Error bounds on the π population of C12 in s-indacene

s-Indacene, C₁₂H₈, has the SMILES C1=CC2=CC3=CC=CC3=CC2=C1, whose order numbers its heavy atoms. It is held planar, with these (y, z) in Å and their images under (y, z) → (−y, −z): C1 (0, 3.38), C2 (1.14, 2.57), C3 (0.73, 1.20), C4 (1.44, 0), C5 (0.72, −1.20), C6 (1.14, −2.56). Hydrogens lie on the outer bisectors, with C–H = 1.09 Å. Ĥ is the Coulomb Hamiltonian of 8 of its 12 valence π electrons (72 electrons in all are frozen) in 8 orbitals: π₃² π₄² π₅² π₆² of Hartree–Fock (RHF) in 6-31G, and the lowest 4 of the 6 virtual π combinations closest to the STO-3G space. Its rounded integrals define a finite-basis problem, not the continuum one. Energies are in mEh, with totals counted from E(RHF) = −458.821 Eh. The Fock levels are π₃ −380 (21% each on C10 and C4), π₄ −363 (22% each on C1 and C7), π₅ −258 (18% each on C1 and C7), π₆ −251 (17% each on C12 and C6), π₇ 46 (18% each on C12 and C6), π₈ 204 (26% each on C10 and C4), π₉ 322 (17% each on C11 and C5) and π₁₀ 359 (20% each on C1 and C7). Percentages are uncertified weights of orbitals on atoms and, below, of vectors in excitations i → a of the RHF determinant (only the largest are listed).

ψ is the lowest of 900 ¹Ag states (in C₂h), and A is the π population of C12, the number of electrons in its atomic orbital, averaged over its C₂h images. Operators are projected on these states. Atomic orbitals are the valence STO-3G functions, projected on all valence π orbitals, inactive ones included, and Löwdin-orthogonalized. Enclose ⟨A⟩ in ψ from the means E, a and standard deviations σ, Δ of Ĥ, A in trial states φ: configuration interaction truncated by excitation rank. A sharp floor under the second level may be used. Bounds are rounded outwards. Widths are taken from the printed bounds; other table entries, intermediate steps and diagnostics use unrounded values.

As an exception, ratios quoted in the text come from the printed numbers. Bounds on sin θ are rounded up, and the worst-case cos θ down.

The one-electron matrix of A has the rounded eigenvalues 0 (×6), 0.34, 0.367, and the frozen electrons add 0.311. Filling the unrounded ones from either end with 4 pairs gives A₋ = 0.31 ≤ A ≤ A₊ = 1.73. Shell by shell, RHF gives 0.3111 (frozen electrons) + 2×0.0516 (π₃) + 2×0.0651 (π₄) + 2×0.0097 (π₅) + 2×0.1691 (π₆) ≈ 0.902. The determinant's Δ² = 2×0.122² (π₆ → π₉) + 2×0.0952² (π₃ → π₇) + 2×0.0821² (π₃ → π₁₀) + 2×0.0757² (π₄ → π₉) + 2×0.0556² (π₆ → π₈) + 2×0.0413² (π₅ → π₇) + … ≈ 0.296², and its σ² = 198² is 12% π₆² → π₇², 9.4% π₅ π₆ → π₇ π₈ and 6.1% π₃ π₆ → π₇ π₉. The second ¹Ag level (85% π₅ → π₇), rounded down, is β = 29. A verified Cholesky factorization of Ĥ − β plus a rank-one term proves that only ψ lies below it (this step needs the whole matrix, and is not timed below).

Write ψ = φ cos θ + χ sin θ, with χ ⊥ φ. Any admixture of levels above β adds to the spread of φ's energy, so (Temple, Eckart) tan θ ≤ σ/(β − E), which for CISD is 74.76/(29 + 55.4): at worst, sin θ = 0.6631 and cos θ = 0.7485. If B ⪰ 0 has mean b in φ, Cauchy–Schwarz gives ⟨B⟩ ≥ ⟨ψ|B|φ⟩²/b ≥ (b cos θ − Δ sin θ)²/b for a positive bracket (Weinhold). Here a = 0.916 and Δ = 0.2708. For B = A − 0.31 the bracket is 0.606×0.7485 − 0.2708×0.6631 = 0.274, so ⟨A⟩ ≥ 0.31 + 0.274²/0.606 ≈ 0.43. For B = 1.73 − A the bracket is 0.814×0.7485 − 0.2708×0.6631 = 0.430, so ⟨A⟩ ≤ 1.73 − 0.430²/0.814 ≈ 1.51.

The same steps for each trial state, with the milliseconds taken to find it, give:
φ | dimension | ms | E | σ | a | Δ | sin θ ≤ | lower | upper
RHF | 1 | <0.1 | 0.0 | 198 | 0.902 | 0.296 | 0.990 | A₋ | A₊
CISD | 81 | 0.6 | −55.4 | 74.8 | 0.916 | 0.271 | 0.664 | 0.43 | 1.51
CISDT | 289 | 4 | −58.2 | 56.8 | 0.918 | 0.270 | 0.546 | 0.52 | 1.38
CISDTQ | 611 | 25 | −60.7 | 12.2 | 0.919 | 0.267 | 0.136 | 0.83 | 1.01
CISDTQ5 | 819 | 61 | −60.7 | 7.84 | 0.919 | 0.267 | 0.0870 | 0.86 | 0.98
CISDTQ56 | 891 | 75 | −60.8 | 0.744 | 0.9190 | 0.267 | 0.00829 | 0.9145 | 0.9235

The RHF value, 0.90241, is first excluded by CISDTQ56, and that proves that correlation in this space raises ⟨A⟩ by 0.0120 to 0.0211. The width at CISDTQ56 is 54% of 0.0166, the distance from RHF's 0.9024 to the uncertified true 0.9190.

Diagonalization (uncertified) gives E₀ = −60.75 and ⟨A⟩ = 0.91899, and locates the slack. For some of the trial states, the table compares the bound on sin θ that an exact E₀ would allow with the true value, and then shows what the error χ is made of and how much it changes ⟨A⟩:
φ | E − E₀ | Eckart's √((E − E₀)/(β − E₀)) | true sin θ | χ | cosine of χ and (A − a)φ | linear term, sin 2θ ⟨χ, Aφ⟩ | ⟨A⟩ − a
CISD | 5.3 | 0.25 | 0.084 | 52% triples | 0.067 | 0.0030 | 0.0034
CISDT | 2.5 | 0.17 | 0.048 | 87% quadruples | 0.035 | 0.00092 | 0.0011
CISDTQ | 0.079 | 0.030 | 0.0067 | 63% 5-fold excitations | 0.020 | 7.1×10⁻⁵ | 7.5×10⁻⁵
CISDTQ5 | 0.030 | 0.019 | 0.0039 | 97% 6-fold excitations | 0.0073 | 1.5×10⁻⁵ | 1.7×10⁻⁵
CISDTQ56 | 0.00021 | 0.0016 | 0.00028 | 58% 8-fold excitations | 0.0013 | 2.0×10⁻⁷ | 2.1×10⁻⁷

At CISDT, the bound on sin θ is 11 times the truth: it allows for an error only 89.8 above E₀, while the root-mean-square excitation is 1180. For CISDT, (A − a)φ is 88% singles and χ mainly quadruples, and taking the two as parallel overstates the linear term 29-fold.

With CISDTQ56's sin θ ≤ 0.00829, the same quantity at some other places (* averaged over equivalent places) is bounded too:
place | range | RHF | a | Δ | lower | upper
C1* | [0.31, 1.73] | 1.124 | 1.101 | 0.321 | 1.095 | 1.107
C2* | [0.3, 1.73] | 0.9087 | 0.9256 | 0.273 | 0.9210 | 0.9303
C3* | [0.43, 1.61] | 1.1434 | 1.1053 | 0.229 | 1.1014 | 1.1092
C4* | [0.19, 1.62] | 0.778 | 0.841 | 0.306 | 0.835 | 0.847
C5* | [0.44, 1.61] | 1.1431 | 1.1077 | 0.227 | 1.1039 | 1.1116